The best shape of cluster for the ionic Hubbard model on the square-kagome lattice at n = 1

Spin-½ electrons move on an infinite two-dimensional lattice with sites A, B, C, D, E and F in each cell. Each cell's bonds, with the far end's cell offset in brackets, are of two types:
  α: A–B, A–C, B–D, C–D
  β: A–E, A–F, B–E, C–F, E–C(1,0), E–D(1,0), F–B(0,1), F–D(0,1)
Each site has four bonds.

  H = −Σ_bonds t T_ij + Σ_sites [U d_i + ε n_i],

with T_ij = Σ_σ (c†_iσ c_jσ + h.c.), n_i = n_i↑ + n_i↓ and d_i = n_i↑ n_i↓. Here t = 1 and U = 8; ε = −2 on A, B, C and D; ε = 2 on E and F. There is n = 1 electron per site, and e is the ground-state energy per site.

Which of these clusters of seven sites gives the highest lower bound on e? Sites are named by position, so B10 is site B of cell (1,0).
  (a) A00 B00 F00 A01 B01 F01 B02
  (b) A00 B00 F00 B01 E01 B11 D11
  (c) A00 B00 E00 F00 B01 A10 C10
  (d) A00 B00 D00 E00 F00 C10 F10
  (e) A01 B01 C01 D01 E01 F10 D11
  (f) E01 F10 A11 B11 C11 E11 F11
  (g) A00 B00 C00 D00 E00 C10 D10
  (h) A00 B00 C00 D00 E00 F00 B01
  (i) E01 F10 A11 B11 C11 D11 E11

Bounds are rounded outwards (lower ones down, upper ones up). Gaps come from the printed numbers.

Averaging a ground state over the lattice's symmetries keeps its energy and gives equivalent terms equal means. The equivalent sites are A ~ B ~ C ~ D and E ~ F. So if a cluster operator h has the same total coefficient, for each type of term, as one cell of H − μ Σ n_i, then 6e − 6μ = ⟨h⟩, which is at least the lowest level λ of h over all sectors of particle number and Sᶻ. Each bound has its own best μ, and a cluster's means refer to a mixture of the lowest states of h with the right density. A cell has four α bonds and eight β bonds, so with the sites numbered as listed, equal weights are:
cluster | bonds | shape | weight of a bond (α, β) | of a site (A, E)
(a) | α 12 45, β 13 35 46 67 | path | 2, 2 | 4/5, 1
(b) | α 12 67, β 13 34 45 57 | path | 2, 2 | 4/5, 1
(c) | α 12 67, β 13 14 23 37 45 | triangle, four dangling sites | 2, 8/5 | 4/5, 1
(d) | α 12 23, β 14 15 24 46 67 | triangle, four dangling sites | 2, 8/5 | 1, 2/3
(e) | α 12 13 24 34, β 15 25 57 67 | triangle, 4-ring, two dangling sites | 1, 2 | 4/5, 1
(f) | α 34 35, β 15 24 36 37 46 57 | two triangles, two dangling sites | 2, 4/3 | 4/3, 1/2
(g) | α 12 13 24 34 67, β 15 25 56 57 | two triangles, 4-ring | 4/5, 2 | 2/3, 2
(h) | α 12 13 24 34, β 15 16 25 36 67 | two triangles, 4-ring, one dangling site | 1, 8/5 | 4/5, 1
(i) | α 34 35 46 56, β 15 16 24 26 37 47 | three triangles, 4-ring | 1, 4/3 | 1, 2/3

Upper bounds come from trial states. Uncorrelated sites, filled at random so as to minimize just the on-site terms, have energy −2/3. A Hartree–Fock state (local spins up to 0.44, a net spin of 0.13 per site) gives e ≤ −1.1151. Separate strips holding 11/12 of the bonds, in matrix-product states of bond dimension 120, give e ≤ −1.1958. A gap is the distance from a lower bound to −1.1958, relative to the energy −2/3 + 1.1958 ≈ 0.5291 gained over the uncorrelated sites.

Each bound is at its best μ. N lists the particle numbers in one optimal mixture, with uncertified probabilities.
cluster | equal weights | optimized weights | gap | N | seconds
(a) | −2.0851 | −1.9764 | 148% | 7 (0.90), 8 (0.10) | 1
(b) | −2.0788 | −2.0353 | 159% | 7 (0.91), 8 (0.09) | 1
(c) | −1.8328 | −1.5426 | 66% | 7 (0.89), 8 (0.11) | 3
(d) | −1.8381 | −1.5335 | 64% | 6 (0.22), 7 (0.78) | 3
(e) | −1.8013 | −1.5434 | 66% | 7 (0.88), 8 (0.12) | 1
(f) | −1.5508 | −1.4826 | 54% | 6 (0.59), 7 (0.41) | 0.8
(g) | −1.4854 | −1.4315 | 45% | 7 (0.55), 8 (0.45) | 1
(h) | −1.6550 | −1.4708 | 52% | 7 (0.88), 8 (0.12) | 2
(i) | −1.5348 | −1.4736 | 53% | 6 (0.23), 7 (0.77) | 0.8

Cluster (g) is best either way. More bonds do not settle it: (i) has 10, against 9 in (g). Reweighting helps (d) most, by 0.3046.

The weights of (b), at μ = 3.95, round to
  h = −4(T_12 + T_67)/2 − 4.69(T_13 + T_57)/2 − 3.31(T_34 + T_45)/2 + 22.56(d_1 + d_7)/2 + 4.24(d_2 + d_6)/2 + 5.2 d_4 + 16(d_3 + d_5)/2 − 15.73(n_1 + n_7)/2 − 4.68(n_2 + n_6)/2 − 3.39 n_4 − 3.9(n_3 + n_5)/2.
With 0, 1, 2, … electrons the lowest levels are about 0.00, −9.30, −18.51, −24.15, −28.88, −32.26, −34.81, −35.912, −35.909, −35.23, −33.42, −28.62, −23.27, −15.59, −7.40. The proved minimum gives e ≥ [−35.9116 + 3.95 × 6]/6 ≥ −2.0353.

The weights of (h), at μ = 4, round to
  h = −1.85 T_12 − 1.91 T_13 − 0.13 T_24 − 0.11 T_34 − 1.65 T_15 − 2.64 T_16 − 0.93 T_25 − 1.73 T_36 − 1.05 T_67 + 20.24 d_1 + 4.44 d_2 + 6.07 d_3 + 0.1 d_4 + 1.15 d_7 + 4.02 d_5 + 11.98 d_6 − 14.98 n_1 − 3.55 n_2 − 4.74 n_3 − 0.07 n_4 − 0.66 n_7 − 1.32 n_5 − 2.68 n_6.
The levels are about 0.00, −16.41, −24.35, −28.44, −31.44, −32.37, −32.73, −32.825, −32.825, −32.55, −31.21, −28.83, −25.80, −18.86, −8.00. The proved minimum gives e ≥ [−32.8255 + 4 × 6]/6 ≥ −1.4710. A separate certificate, not shown, has less rounded coefficients, and its own minimum over all particle numbers gives −1.4708.

For (g), at μ = 3.9, h is the sum over rows of the coefficient times the average of the operators.
operators | equal share | mean at equal shares (uncertified) | optimized coefficient, rounded
T_ij on α bonds, total −4:
  T_12 | 1/5 | 0.54 | −1.73
  T_13, T_24 | 2/5 | 0.64 | −1.16
  T_34 | 1/5 | 0.63 | −0.27
  T_67 | 1/5 | 0.33 | −0.84
T_ij on β bonds, total −8:
  T_15, T_25 | 1/2 | 0.70 | −4.5
  T_56, T_57 | 1/2 | 0.90 | −3.5
d_i on A, B, C and D, total 32:
  d_1, d_2 | 1/3 | 0.16 | 19.76
  d_3, d_4 | 1/3 | 0.07 | 2.63
  d_6, d_7 | 1/3 | 0.19 | 9.61
n_i on A, B, C and D, total −23.6:
  n_1, n_2 | 1/3 | 1.10 | −14.56
  n_3, n_4 | 1/3 | 1.04 | −1.96
  n_6, n_7 | 1/3 | 1.17 | −7.08
The terms that leave no choice add 16 d_5 − 3.8 n_5.
The levels are about 0.00, −10.74, −19.51, −24.55, −28.73, −30.12, −31.31, −31.992, −31.987, −31.86, −30.79, −28.83, −24.91, −20.27, −6.80. The proved minimum gives e ≥ [−31.9918 + 3.9 × 6]/6 ≥ −1.4320. A separate certificate with less rounded coefficients gives −1.4315. Equal weights let ⟨T_13⟩ exceed ⟨T_67⟩ by 0.31, and the optimum brings both to about 0.61.

The gap 0.2357 of (g) splits among the terms of H by the difference of their uncertified means:
term | coefficient per site | mean in the bound | in the best trial state | part of the gap
T_ij on α bonds | −2/3 | 0.610 | 0.508 | 0.068
T_ij on β bonds | −4/3 | 0.759 | 0.547 | 0.283
d_i on A, B, C and D | 16/3 | 0.158 | 0.136 | −0.117
d_i on E and F | 8/3 | 0.042 | 0.025 | −0.045
n_i on A, B, C and D | −4/3 | 1.112 | 1.094 | 0.024
n_i on E and F | 2/3 | 0.777 | 0.812 | 0.023

Two shapes can share H, each adding its own λ. Pairing (g) with (i) gives −1.4283, and pairing it with (a), (b), (c), (d), (e), (f) or (h) gains nothing at this precision.

Result: −1.4283 ≤ e ≤ −1.1958, a gap of 44%. The lower bound comes from pairing (g) with (i), by a separate certificate that is not shown. The best mean-field energy found, −1.1151, is too high by 0.0807 to 0.3132.

With U set to zero, the optimized bounds become (a) −3.6672, (b) −3.7131, (c) −3.2668, (d) −3.2669, (e) −3.2679, (f) −3.3095, (g) −3.1874, (h) −3.2493 and (i) −3.3010, so the lead is unchanged.